A lower bound worked in full for selenophene (C₄H₄Se), (4e, 4o)

The model geometry is planar C2v, with these bond lengths in Å: C1–C2 1.42; C1–C4, C2–C3 1.36; C3–Se, C4–Se 1.85; C1–H1, C2–H2 1.08; C3–H3, C4–H4 1.08. Angles: C4–C1–C2 115°, H1–C1–C2 123°, H4–C4–C1 127°. H is the Coulomb Hamiltonian of 4 electrons in the 4 natural orbitals of a ¹A₁ CASSCF/cc-pVDZ solution, with 29 inner orbitals (15 a₁, 1 a₂, 4 b₁, 9 b₂) kept full.

Orbitals (C2v labels; main atomic weights):
1 (b₁): π(C–C); C1/C2 2p 73%, C3/C4 2p 25%
2 (a₂): π(C2–C3, C1–C4); C3/C4 2p 70%, C1/C2 2p 29%
3 (b₁): π*(C–C, C–Se); C3/C4 2p 62%, C1/C2 2p 27%
4 (a₂): π*(C–C); C1/C2 2p 71%, C3/C4 2p 29%

With E_pq = Σ_σ a†_pσ a_qσ, and leaving out the constant energy of the nuclei and inner orbitals, H = Σ h_pq E_pq + ½ Σ (pq|rs)(E_pq E_rs − δ_qr E_ps). The integrals below, rounded to whole millihartrees (mEh), define this finite model, whose lower bounds say nothing about the continuum. Those not related to them by permutation symmetry are zero.
h₁₁ = −1367, h₂₂ = −1227, h₃₃ = −994, h₄₄ = −964, h₁₃ = 80, h₂₄ = −46
(11|11) = 373, (22|22) = 340, (33|33) = 341, (44|44) = 395, (11|22) = 324, (11|33) = 323, (11|44) = 374, (22|33) = 334, (22|44) = 333, (33|44) = 336
(12|12) = 87, (13|13) = 67, (14|14) = 70, (23|23) = 81, (24|24) = 70, (34|34) = 96
(11|13) = −52, (11|24) = 49, (12|14) = 37, (12|23) = 49, (12|34) = −87, (13|22) = 12, (13|24) = −64, (13|33) = 9, (13|44) = −50, (14|23) = −33, (14|34) = −35, (22|24) = −13, (23|34) = −53, (24|33) = −16, (24|44) = 47

Enclose its lowest singlet energy E by a trial state and a certificate short enough to check.

Energy bounds are rounded outwards (lower ones down, upper ones up), and floors on eigenvalues and the certificate's constant are rounded down. Gaps come from the printed energies.

The determinant Φ with occupations |2200⟩ has E₀ = 2h₁₁ + 2h₂₂ + (11|11) + (22|22) + 4(11|22) − 2(12|12) = −3353. These orthogonal functions have its spin:
E₃₂²Φ/2, with coupling to Φ (23|23) = 81, lies −2h₂₂ + 2h₃₃ − (22|22) + (33|33) − 4(11|22) + 4(11|33) + 2(12|12) − 2(13|13) = 503 above it
E₃₁E₄₂Φ, with squared norm 4 and coupling to Φ 4(13|24) − 2(14|23) = −190
E₄₁²Φ/2, with coupling to Φ (14|14) = 70
E₄₂²Φ/2, with coupling to Φ (24|24) = 70
E₃₁²Φ/2, with coupling to Φ (13|13) = 67
On Φ and these, H − E₀ has the lower triangle [0; 81, 503; −190, 240, 3180; 70, 0, 240, 898; 70, 96, −82, 87, 815; 67, 87, −82, 96, 0, 766]. The coefficients 1, −0.17, 0.07, −0.08, −0.05, −0.05 give E ≤ −3353 − 41.8986/1.0599 ≤ −3392.53. Full CI, which is numerically exact, gives E ≤ −3403.583, so the correlation energy E₀ − E is 50.583 mEh.

On 4 electrons, H is a sum over pairs of K = (h + h′)/3 + v, where h and h′ act on the pair's two electrons and v is their repulsion. A singlet has on average 3 singlet and 3 triplet pairs. Each costs at least K's lowest eigenvalue for its spin (the D condition). The normalized pair 11 has 2×(−1367)/3 + 373 = −538.3, and 12 has (−1367 − 1227)/3 + 324 ± 87. Here are K's blocks, as rounded lower triangles, each with a floor on its eigenvalues that was proved by exact elimination.
Singlet 11, 13, 22, 24, 33, 44: [−538.3; −35.8, −397.0; 87.0, 69.3, −478.0; 52.3, −120.0, −40.1, −327.3; 67.0, 50.4, 81.0, −75.0, −321.7; 70.0, −49.5, 70.0, 44.8, 96.0, −247.7] ≥ −628.2
Singlet 12, 14, 23, 34: [−453.7; 70.7, −333.0; 87.7, −151.0, −325.3; −97.0, −58.3, −84.3, −220.7] ≥ −580.3
Triplet 12, 14, 23, 34: [−627.7; −3.3, −473.0; 10.3, −23.0, −487.3; −31.0, 11.7, −21.7, −412.7] ≥ −632.5
Triplet 13, 24: [−531.0; −54.0, −467.3] ≥ −561.9
So E ≥ −3×628.2 − 3×632.5 = −3782.1, a gap of 748% of the correlation energy.

Holes give the Q condition. The full shell has the Fock elements F₁₁ = −1367 + 373 + 2×324 − 87 + 2×323 − 67 + 2×374 − 70 = 824, F₂₂ = −1227 + 340 + 2×324 − 87 + 2×334 − 81 + 2×333 − 70 = 857, F₃₃ = −994 + 341 + 2×323 − 67 + 2×334 − 81 + 2×336 − 96 = 1089, F₄₄ = −964 + 395 + 2×374 − 70 + 2×333 − 70 + 2×336 − 96 = 1281, F₁₃ = −53 and F₂₄ = 70, and the energy tr(h + F) = −501. Its 4 holes have −F for h and the same repulsion, and form 3 singlet and 3 triplet pairs.
Singlet 11, 13, 22, 24, 33, 44: [−176.3; −48.6, −247.7; 87.0, 69.3, −231.3; 52.3, −120.0, −51.4, −309.7; 67.0, 37.7, 81.0, −75.0, −385.0; 70.0, −49.5, 70.0, 33.5, 96.0, −459.0] ≥ −551.8
Singlet 12, 14, 23, 34: [−149.3; 62.7, −257.7; 78.7, −151.0, −233.7; −97.0, −67.3, −92.3, −358.0] ≥ −492.7
Triplet 12, 14, 23, 34: [−323.3; −11.3, −397.7; 19.3, −23.0, −395.7; −31.0, 2.7, −13.7, −550.0] ≥ −555.0
Triplet 13, 24: [−381.7; −54.0, −449.7] ≥ −479.6
So E ≥ −501 − 3×551.8 − 3×555.0 = −3821.4, a gap of 826%.

Subtracting squares first does better. Let γ_pq = ⟨E_pq⟩ and Γ_pq,rs = Σ_στ ⟨a†_pσ a†_qτ a_sτ a_rσ⟩ = Γ_qp,sr = Γ_rs,pq in a real state, so that ⟨H⟩ = Σ h_pq γ_pq + ½ Σ (pr|qs) Γ_pq,rs. ‖B‖² is ⟨B†B⟩ summed over any spin components, P†_pq = a†_p↑a†_q↓ + a†_q↑a†_p↓ (one term if p = q), and σ_pq = a†_p σ a_q with Pauli's matrices.
s₁ = ‖P†₁₂ + 0.6P†₂₃ − 0.15P†₃₄‖² = 2.765 − γ₁₁ − 1.36γ₂₂ − 0.3825γ₃₃ − 0.0225γ₄₄ − 1.2γ₁₃ + 0.18γ₂₄ + Γ₁₂,₁₂ + Γ₁₂,₂₁ + 0.36Γ₂₃,₂₃ + 0.36Γ₂₃,₃₂ + 0.0225Γ₃₄,₃₄ + 0.0225Γ₃₄,₄₃ + 1.2Γ₁₂,₂₃ + 1.2Γ₁₂,₃₂ − 0.3Γ₁₂,₃₄ − 0.3Γ₁₂,₄₃ − 0.18Γ₂₃,₃₄ − 0.18Γ₂₃,₄₃
s₂ = ‖P†₂₂ + 0.76P†₁₁ + 0.26P†₃₃ + 0.16P†₄₄‖² = 1.6708 − 0.5776γ₁₁ − γ₂₂ − 0.0676γ₃₃ − 0.0256γ₄₄ + 0.2888Γ₁₁,₁₁ + 0.5Γ₂₂,₂₂ + 0.0338Γ₃₃,₃₃ + 0.0128Γ₄₄,₄₄ + 0.76Γ₁₁,₂₂ + 0.1976Γ₁₁,₃₃ + 0.1216Γ₁₁,₄₄ + 0.26Γ₂₂,₃₃ + 0.16Γ₂₂,₄₄ + 0.0416Γ₃₃,₄₄
s₃ = ‖P†₁₄ + 0.49P†₁₂ − 0.09P†₃₄‖² = 2.4964 − 1.2401γ₁₁ − 0.2401γ₂₂ − 0.0081γ₃₃ − 1.0081γ₄₄ + 0.18γ₁₃ − 0.98γ₂₄ + 0.2401Γ₁₂,₁₂ + 0.2401Γ₁₂,₂₁ + Γ₁₄,₁₄ + Γ₁₄,₄₁ + 0.0081Γ₃₄,₃₄ + 0.0081Γ₃₄,₄₃ + 0.98Γ₁₂,₁₄ − 0.0882Γ₁₂,₃₄ + 0.98Γ₁₂,₄₁ − 0.0882Γ₁₂,₄₃ − 0.18Γ₁₄,₃₄ − 0.18Γ₁₄,₄₃
s₄ = ‖P†₁₁ + 0.84P†₂₄ − 0.62P†₁₃ − 0.59P†₂₂‖² = 3.5281 − 1.3844γ₁₁ − 1.0537γ₂₂ − 0.3844γ₃₃ − 0.7056γ₄₄ + 1.24γ₁₃ + 0.9912γ₂₄ + 0.5Γ₁₁,₁₁ + 0.3844Γ₁₃,₁₃ + 0.3844Γ₁₃,₃₁ + 0.17405Γ₂₂,₂₂ + 0.7056Γ₂₄,₂₄ + 0.7056Γ₂₄,₄₂ − 1.24Γ₁₁,₁₃ − 0.59Γ₁₁,₂₂ + 1.68Γ₁₁,₂₄ + 0.7316Γ₁₃,₂₂ − 1.0416Γ₁₃,₂₄ − 1.0416Γ₁₃,₄₂ − 0.9912Γ₂₂,₂₄
s₅ = ‖E₂₄ − 0.51E₁₃ − 0.3E₃₁ + 0.19E₄₂‖² = 0.09γ₁₁ + 0.0361γ₂₂ + 0.2601γ₃₃ + γ₄₄ + 0.3501Γ₁₃,₃₁ + 1.0361Γ₂₄,₄₂ + 0.306Γ₁₁,₃₃ − 0.7938Γ₁₂,₃₄ − 1.134Γ₁₄,₃₂ + 0.38Γ₂₂,₄₄
s₆ = ‖E₁₂ + 0.83E₂₃ − 0.48E₄₃ + 0.19E₃₂‖² = 1.0361γ₂₂ + 0.9193γ₃₃ + Γ₁₂,₂₁ + 0.725Γ₂₃,₃₂ + 0.2304Γ₃₄,₄₃ + 0.38Γ₁₂,₂₃ + 1.66Γ₁₃,₂₂ − 0.96Γ₁₃,₂₄ + 0.3154Γ₂₂,₃₃ − 0.7968Γ₂₃,₃₄ − 0.1824Γ₂₄,₃₃
s₇ = ‖P†₁₃ + 0.61P†₁₁ + 0.33P†₂₂ + 0.24P†₂₄‖² = 2.5962 − 1.3721γ₁₁ − 0.1665γ₂₂ − γ₃₃ − 0.0576γ₄₄ − 1.22γ₁₃ − 0.1584γ₂₄ + 0.18605Γ₁₁,₁₁ + Γ₁₃,₁₃ + Γ₁₃,₃₁ + 0.05445Γ₂₂,₂₂ + 0.0576Γ₂₄,₂₄ + 0.0576Γ₂₄,₄₂ + 1.22Γ₁₁,₁₃ + 0.2013Γ₁₁,₂₂ + 0.2928Γ₁₁,₂₄ + 0.66Γ₁₃,₂₂ + 0.48Γ₁₃,₂₄ + 0.48Γ₁₃,₄₂ + 0.1584Γ₂₂,₂₄
s₈ = ‖σ₁₄ − 0.35σ₂₃ + 0.18σ₃₂ − 0.16σ₄₁‖² = 0.0768γ₁₁ + 0.0972γ₂₂ + 0.3675γ₃₃ + 3γ₄₄ − 2.0512Γ₁₄,₁₄ − 1.0256Γ₁₄,₄₁ − 0.3098Γ₂₃,₂₃ − 0.1549Γ₂₃,₃₂ + 0.96Γ₁₁,₄₄ − 0.944Γ₁₂,₃₄ − 0.472Γ₁₂,₄₃ + 1.5152Γ₁₃,₂₄ + 0.7576Γ₁₃,₄₂ + 0.378Γ₂₂,₃₃
s₉ = ‖E₁₃ + 0.54E₂₄ − 0.21E₄₂‖² = 0.0441γ₂₂ + γ₃₃ + 0.2916γ₄₄ + Γ₁₃,₃₁ + 0.3357Γ₂₄,₄₂ − 0.42Γ₁₂,₃₄ + 1.08Γ₁₄,₃₂ − 0.2268Γ₂₂,₄₄

In ⟨H⟩ − 63.6s₁ − 134.3s₂ − 70.8s₃ − 41s₄ − 56s₅ − 32s₆ − 10s₇ − 16s₈ − 23.7s₉, these coefficients change:
constant: −2.765×63.6 − 1.6708×134.3 − 2.4964×70.8 − 3.5281×41 − 2.5962×10 ≥ −747.61
γ₁₁: −1367 + 63.6 + 0.5776×134.3 + 1.2401×70.8 + 1.3844×41 − 0.09×56 + 1.3721×10 − 0.0768×16 ≈ −1073.82
γ₂₂: −1227 + 1.36×63.6 + 134.3 + 0.2401×70.8 + 1.0537×41 − 0.0361×56 − 1.0361×32 + 0.1665×10 − 0.0972×16 − 0.0441×23.7 ≈ −982.12
γ₃₃: −994 + 0.3825×63.6 + 0.0676×134.3 + 0.0081×70.8 + 0.3844×41 − 0.2601×56 − 0.9193×32 + 10 − 0.3675×16 − 23.7 ≈ −1007.82
γ₄₄: −964 + 0.0225×63.6 + 0.0256×134.3 + 1.0081×70.8 + 0.7056×41 − 56 + 0.0576×10 − 3×16 − 0.2916×23.7 ≈ −969.16
γ₁₃: 160 + 1.2×63.6 − 0.18×70.8 − 1.24×41 + 1.22×10 ≈ 184.94
γ₂₄: −92 − 0.18×63.6 + 0.98×70.8 − 0.9912×41 + 0.1584×10 ≈ −73.12
Γ₁₁,₁₁: 186.5 − 0.2888×134.3 − 0.5×41 − 0.18605×10 ≈ 125.35
Γ₁₂,₁₂: 324 − 63.6 − 0.2401×70.8 ≈ 243.4
Γ₁₂,₂₁: 87 − 63.6 − 0.2401×70.8 − 32 ≈ −25.6
Γ₁₃,₁₃: 323 − 0.3844×41 − 10 ≈ 297.24
Γ₁₃,₃₁: 67 − 0.3844×41 − 0.3501×56 − 10 − 23.7 ≈ −2.07
Γ₁₄,₁₄: 374 − 70.8 + 2.0512×16 ≈ 336.02
Γ₁₄,₄₁: 70 − 70.8 + 1.0256×16 ≈ 15.61
Γ₂₂,₂₂: 170 − 0.5×134.3 − 0.17405×41 − 0.05445×10 ≈ 95.17
Γ₂₃,₂₃: 334 − 0.36×63.6 + 0.3098×16 ≈ 316.06
Γ₂₃,₃₂: 81 − 0.36×63.6 − 0.725×32 + 0.1549×16 ≈ 37.38
Γ₂₄,₂₄: 333 − 0.7056×41 − 0.0576×10 ≈ 303.49
Γ₂₄,₄₂: 70 − 0.7056×41 − 1.0361×56 − 0.0576×10 − 0.3357×23.7 ≈ −25.48
Γ₃₃,₃₃: 170.5 − 0.0338×134.3 ≈ 165.96
Γ₃₄,₃₄: 336 − 0.0225×63.6 − 0.0081×70.8 ≈ 334
Γ₃₄,₄₃: 96 − 0.0225×63.6 − 0.0081×70.8 − 0.2304×32 ≈ 86.62
Γ₄₄,₄₄: 197.5 − 0.0128×134.3 ≈ 195.78
Γ₁₁,₁₃: −104 + 1.24×41 − 1.22×10 = −65.36
Γ₁₁,₂₂: 87 − 0.76×134.3 + 0.59×41 − 0.2013×10 ≈ 7.11
Γ₁₁,₂₄: 74 − 1.68×41 − 0.2928×10 ≈ 2.19
Γ₁₁,₃₃: 67 − 0.1976×134.3 − 0.306×56 ≈ 23.33
Γ₁₁,₄₄: 70 − 0.1216×134.3 − 0.96×16 ≈ 38.31
Γ₁₂,₁₄: 98 − 0.98×70.8 ≈ 28.62
Γ₁₂,₂₃: 98 − 1.2×63.6 − 0.38×32 = 9.52
Γ₁₂,₃₂: 24 − 1.2×63.6 = −52.32
Γ₁₂,₃₄: −128 + 0.3×63.6 + 0.0882×70.8 + 0.7938×56 + 0.944×16 + 0.42×23.7 ≈ −33.16
Γ₁₂,₄₁: 74 − 0.98×70.8 ≈ 4.62
Γ₁₂,₄₃: −66 + 0.3×63.6 + 0.0882×70.8 + 0.472×16 ≈ −33.12
Γ₁₃,₂₂: 98 − 0.7316×41 − 1.66×32 − 0.66×10 ≈ 8.28
Γ₁₃,₂₄: −174 + 1.0416×41 + 0.96×32 − 0.48×10 − 1.5152×16 ≈ −129.62
Γ₁₃,₄₂: −66 + 1.0416×41 − 0.48×10 − 0.7576×16 ≈ −40.22
Γ₁₄,₃₂: −128 + 1.134×56 − 1.08×23.7 ≈ −90.09
Γ₁₄,₃₄: −100 + 0.18×70.8 ≈ −87.26
Γ₁₄,₄₃: −70 + 0.18×70.8 ≈ −57.26
Γ₂₂,₂₄: −26 + 0.9912×41 − 0.1584×10 ≈ 13.06
Γ₂₂,₃₃: 81 − 0.26×134.3 − 0.3154×32 − 0.378×16 ≈ 29.94
Γ₂₂,₄₄: 70 − 0.16×134.3 − 0.38×56 + 0.2268×23.7 ≈ 32.61
Γ₂₃,₃₄: −106 + 0.18×63.6 + 0.7968×32 ≈ −69.05
Γ₂₃,₄₃: −32 + 0.18×63.6 ≈ −20.55
Γ₂₄,₃₃: −106 + 0.1824×32 ≈ −100.16
Γ₃₃,₄₄: 96 − 0.0416×134.3 ≈ 90.41
Sharing each, unrounded, among its equal moments gives new integrals, and a new K.
Singlet 11, 13, 22, 24, 33, 44: [−465.17; −2.63, −398.71; 7.11, 5.86, −464.40; 1.55, −84.92, −8.00, −372.41; 23.33, 56.32, 29.94, −70.83, −339.96; 38.31, −49.50, 32.61, 49.23, 90.41, −254.55] ≥ −472.52
Singlet 12, 14, 23, 34: [−467.51; 4.43, −329.36; 9.42, −132.05, −309.87; −33.14, −41.43, −56.99, −238.38] ≥ −472.53
Triplet 12, 14, 23, 34: [−416.31; −0.19, −360.58; 0.10, −41.95, −384.63; −0.02, 15.82, −12.06, −411.62] ≥ −416.34
Triplet 13, 24: [−394.57; −44.70, −321.45] ≥ −415.77
So E ≥ −747.61 − 3×472.53 − 3×416.34 = −3414.22, a gap of 21%, and with the short trial state −3414.22 ≤ E ≤ −3392.53.

What each square buys, with the weights optimized afresh each time:
square | E ≥ with those up to it | E ≥ with all but it
s₁ | −3658 | −3518.2
s₂ | −3554.1 | −3591.8
s₃ | −3522.4 | −3486.7
s₄ | −3490.9 | −3472.1
s₅ | −3460.8 | −3470.9
s₆ | −3433.5 | −3451.2
s₇ | −3425.2 | −3423.0
s₈ | −3420.2 | −3425.2
s₉ | −3413.7 | −3420.2

A semidefinite program over all squares of aa, a†a† and a†a (DQG) certifies −3406.31 (a gap of 5.4%, in 0.04 s). Adding T1 and T2′, the sums of two squares of cubic operators whose three-electron terms cancel, gives −3403.584 (within 0.002 mEh).